Proving Temple's hypothesis for ¹Σg⁺, ³Σu⁺ and ¹Σu⁺ in two electrons on four charges 3/4 (line with spacings R, 2R and R, R = 2.5 bohr)

Two electrons move in the continuum around fixed point charges: X(1), X(2), X(3) and X(4) lie on a line in that order, with spacings R, 2R and R, where R = 2.5. In atomic units Ĥ = h₁ + h₂ + 1/r₁₂, with h = −∇²/2 − (3/4)/r_X(1) − (3/4)/r_X(2) − (3/4)/r_X(3) − (3/4)/r_X(4). Energies omit the Coulomb energy among the centres, 2·(9/16)/2.5 + (9/16)/5 + 2·(9/16)/7.5 + (9/16)/10 ≈ 0.769. The point group is D∞h, of whose rotations about the z axis only multiples of 45° are used to sort the states. In each of the sectors ¹Σg⁺ (totally symmetric), ³Σu⁺ (transforming like z) and ¹Σu⁺, the levels are E₀ ≤ E₁ ≤ …, with each multiplet counted once. How much repulsion must a bound on E₁ keep for Temple's inequality to bound E₀?

Bounds are rounded outwards (lower ones and ρ down, upper ones up). Gaps and widths come from the printed numbers, and the gaps are rounded up.

For a normalized ψ of K symmetrized correlated Gaussians, λ = ⟨Ĥ⟩ is an upper bound and r = (Ĥ − λ)ψ is the residual. If λ < ρ ≤ E₁, then (Ĥ − E₀)(Ĥ − ρ) ≥ 0, which gives Temple's E₀ ≥ λ − ‖r‖²/(ρ − λ). Even with half its kinetic energy, h is certified to stay above −1.34. So with T the electrons' kinetic energy and any s > 0, Ĥ + c ≥ (T + s)/2 for c = 2.68 + s/2. Dividing the product by Ĥ + c discounts the residual's short wavelengths, and gives the weighted bound E₀ ≥ λ − μ(ρ + c)/(ρ − λ) for a certified μ ≥ 2⟨r|(T + s)⁻¹|r⟩. Both norms are rounded up far enough to cover the rounding of λ.

The states of h below −0.212 are counted by the eigenvalues above 1 of its Birman–Schwinger kernel. Expanding that in 1540 Sturmians, with a bound on the rest, shows that eigenvalue number 27 is at most 0.986, so there are only 26: 6×σg + 4×σu + 3×πu + 2×πg + δg + δu + φu. Gaussian orbitals |i⟩ approximate those, and πg + σg + πu more allow for correlation. Bounds on their residuals prove h ≥ Σ eᵢ|i⟩⟨i| − 0.212(1 − P), where P projects on all 31. These are the main ones used below, with their radius about the centre of charge, their mean inverse distance from each kind of centre (which shows where they sit) and their e:

orbital | √⟨r²⟩ | ⟨1/r_X(1)⟩ | ⟨1/r_X(2)⟩ | e
1σg | 3.74 | 0.34 | 0.46 | −0.8648
1σu | 4.03 | 0.37 | 0.45 | −0.8436
2σg | 4.43 | 0.37 | 0.32 | −0.6216
2σu | 4.90 | 0.38 | 0.37 | −0.5471
1πu | 4.5 | 0.19 | 0.26 | −0.4733
3σg | 5.6 | 0.18 | 0.26 | −0.4064
4σg | 6.7 | 0.19 | 0.22 | −0.3101

Without repulsion a configuration has its bare energy, the sum of its e. A state with an electron outside P is only known to lie above −0.8648 − 0.212 = −1.0768, a ceiling on every bound from these orbitals. Bazley's projection restores part of the repulsion: by Cauchy–Schwarz, 1/r₁₂ is at least the operator that is (Q r₁₂ Q)⁻¹ on a set Q of configurations and 0 elsewhere, so that replacement lowers every level. A bound is set either by an eigenvalue of the matrix inside Q or by something left outside. Q starts from the lowest two configurations. Each later step adds the lowest one outside if that holds the bound down, and otherwise the one that gains most at that step. The first few give a certificate: with their bare energies D on a diagonal and a rounded matrix M ≥ Q r₁₂ Q, completing squares in D + M⁻¹ − x leaves as many negative ones as there are eigenvalues below x. That is done with the exact M⁻¹ and shown rounded, without terms under 0.0005, and rounding M and x can leave it a little below the table's row for the same configurations. The conclusions use each table's last row, and not these short certificates. Each table also shows how far below λ the two bounds on E₀ fall with that ρ, rounded up.

¹Σg⁺ has 7·8/2 (σg⊗σg) + 4·5/2 (σu⊗σu) + 4·5/2 (πu⊗πu) + 3·4/2 (πg⊗πg) + 1·2/2 (δg⊗δg) + 1·2/2 (δu⊗δu) + 1·2/2 (φu⊗φu) = 57 configurations. With K = 256 (47 s), λ = −1.56014646, ‖r‖² = 0.00222, s = 0.5, c = 2.93 and μ = 2.50×10⁻⁷.

added to Q | its bare energy | ρ set by | ρ | ρ − λ | Temple gap | weighted gap
nothing |  | (1σu)² | −1.688 | −0.12785354 | no bound | no bound
(1σg)² | −0.8648 − 0.8648 = −1.7296 | Q's matrix | −1.514 | 0.04614646 | 0.0482 | 0.00000768
(1σu)² | −0.8436 − 0.8436 = −1.6872 | 1σg 2σg | −1.487 | 0.07314646 | 0.0304 | 0.00000494
1σg 2σg | −0.8648 − 0.6216 = −1.4864 | 1σu 2σu | −1.391 | 0.16914646 | 0.0132 | 0.00000228
1σu 2σu | −0.8436 − 0.5471 = −1.3907 | Q's matrix | −1.333 | 0.22714646 | 0.00978 | 0.00000176
(2σg)² | −0.6216 − 0.6216 = −1.2432 | Q's matrix | −1.329 | 0.23114646 | 0.00961 | 0.00000174
(1πu)² | −0.4733 − 0.4733 = −0.9466 | Q's matrix | −1.328 | 0.23214646 | 0.00957 | 0.00000173
all 57 |  | Q's matrix | −1.321 | 0.23914646 | 0.00929 | 0.00000169

In this order it takes one configuration to lift ρ above λ. For the first three, with x = −1.331:

rows of M | rows of M⁻¹, to four decimals | diagonal of D + M⁻¹ − x
4.64  −2.18  0.90 | 0.2737  0.1155  −0.0199 | −0.1249
−2.18  4.94  −1.30 | 0.1155  0.2666  0.0501 | −0.0896
0.90  −1.30  4.84 | −0.0199  0.0501  0.2238 | 0.0684

The quadratic form is about −0.125(v₁ − 0.925v₂ + 0.159v₃)² + 0.0715(v₃ + 0.444v₂)² + 0.0031v₂². Outside Q nothing is below 1σu 2σu at −1.3907, so E₁ ≥ −1.3907.

³Σu⁺ has 7·4 (σg⊗σu) + 4·3 (πu⊗πg) + 1·1 (δg⊗δu) = 41 configurations. With K = 256 (52 s), λ = −1.55941544, ‖r‖² = 0.00211, s = 0.5, c = 2.93 and μ = 1.98×10⁻⁷.

added to Q | its bare energy | ρ set by | ρ | ρ − λ | Temple gap | weighted gap
nothing |  | 1σu 2σg | −1.466 | 0.09341544 | 0.0226 | 0.00000311
1σg 1σu | −0.8648 − 0.8436 = −1.7084 | 1σu 2σg | −1.466 | 0.09341544 | 0.0226 | 0.00000311
1σu 2σg | −0.8436 − 0.6216 = −1.4652 | 1σg 2σu | −1.412 | 0.14741544 | 0.0144 | 0.00000204
1σg 2σu | −0.8648 − 0.5471 = −1.4119 | Q's matrix | −1.297 | 0.26241544 | 0.00805 | 0.00000124
2σg 2σu | −0.6216 − 0.5471 = −1.1687 | Q's matrix | −1.292 | 0.26741544 | 0.00790 | 0.00000122
1σu 4σg | −0.8436 − 0.3101 = −1.1537 | Q's matrix | −1.290 | 0.26941544 | 0.00784 | 0.00000121
2σu 4σg | −0.5471 − 0.3101 = −0.8572 | Q's matrix | −1.290 | 0.26941544 | 0.00784 | 0.00000121
all 41 |  | Q's matrix | −1.288 | 0.27141544 | 0.00778 | 0.00000120

Dropping the repulsion already gives ρ > λ. For the first three, with x = −1.297:

rows of M | rows of M⁻¹, to four decimals | diagonal of D + M⁻¹ − x
6.98  −1.48  1.02 | 0.1530  0.0340  −0.0170 | −0.2584
−1.48  5.76  −1.80 | 0.0340  0.2007  0.0586 | 0.0325
1.02  −1.80  5.57 | −0.0170  0.0586  0.2016 | 0.0867

The quadratic form is about −0.258(v₁ − 0.131v₂ + 0.066v₃)² + 0.0878(v₃ + 0.642v₂)² + 0.0007v₂². Outside Q nothing is below 1σu 3σg at −1.2500, so E₁ ≥ −1.297.

¹Σu⁺ has 7·4 (σg⊗σu) + 4·3 (πu⊗πg) + 1·1 (δg⊗δu) = 41 configurations. With K = 256 (49 s), λ = −1.3267635, ‖r‖² = 0.00404, s = 0.5, c = 2.93 and μ = 1.89×10⁻⁶.

added to Q | its bare energy | ρ set by | ρ | ρ − λ | Temple gap | weighted gap
nothing |  | 1σu 2σg | −1.466 | −0.1392365 | no bound | no bound
1σg 1σu | −0.8648 − 0.8436 = −1.7084 | 1σg 2σu | −1.412 | −0.0852365 | no bound | no bound
1σu 2σg | −0.8436 − 0.6216 = −1.4652 | Q's matrix | −1.332 | −0.0052365 | no bound | no bound
1σg 2σu | −0.8648 − 0.5471 = −1.4119 | Q's matrix | −1.278 | 0.0487635 | 0.0829 | 0.0000641
1σu 4σg | −0.8436 − 0.3101 = −1.1537 | Q's matrix | −1.275 | 0.0517635 | 0.0781 | 0.0000605
2σg 2σu | −0.6216 − 0.5471 = −1.1687 | Q's matrix | −1.273 | 0.0537635 | 0.0752 | 0.0000583
1σu 3σg | −0.8436 − 0.4064 = −1.2500 | Q's matrix | −1.272 | 0.0547635 | 0.0738 | 0.0000573
all 41 |  | Q's matrix | −1.266 | 0.0607635 | 0.0665 | 0.0000518

In this order it takes three configurations to lift ρ above λ. For the first three, with x = −1.279:

rows of M | rows of M⁻¹, to four decimals | diagonal of D + M⁻¹ − x
2.62  −0.36  0.45 | 0.3885  0.0167  −0.0261 | −0.0409
−0.36  4.75  −2.31 | 0.0167  0.2691  0.1179 | 0.0829
0.45  −2.31  5.21 | −0.0261  0.1179  0.2465 | 0.1136

The quadratic form is about 0.114(v₃ − 0.230v₁ + 1.038v₂)² − 0.0469(v₁ − 0.934v₂)² + 0.0015v₂². Outside Q nothing is below 1σu 3σg at −1.2500, so E₁ ≥ −1.279, against the table's −1.278.

Below, E₀ is enclosed by λ and the smallest gap. Separate Ritz calculations bound E₁ from above. The width of E₀'s enclosure is given relative to the ionization energy (the ion's ground energy, from a separate trial function, less this level's upper bound: −0.865 + 1.560 = 0.695 for ¹Σg⁺, −0.865 + 1.559 = 0.694 for ³Σu⁺, −0.865 + 1.326 = 0.461 for ¹Σu⁺).

sector | leading configurations of E₀ → E₁ (uncertified) | E₀ | width | E₁ | E₁ − E₀
¹Σg⁺ | (1σg)² (53%) → 1σg 2σg (27%) | [−1.56014815, −1.56014646] | 0.00024% | [−1.321, −1.308] | [0.239, 0.253]
³Σu⁺ | 1σg 1σu (97%) → 1σu 2σg (65%) | [−1.55941664, −1.55941544] | 0.00017% | [−1.288, −1.284] | [0.271, 0.276]
¹Σu⁺ | 1σg 1σu (36%) → 1σg 1σu (48%) | [−1.3268153, −1.3267635] | 0.011% | [−1.266, −1.247] | [0.060, 0.080]

The lowest triplet is ³Σu⁺, as the same methods give ³Σg⁺ ≥ −1.3117, ³Πu ≥ −1.1696, ³Πg ≥ −1.1581 and at least −1.0768 in every other sector.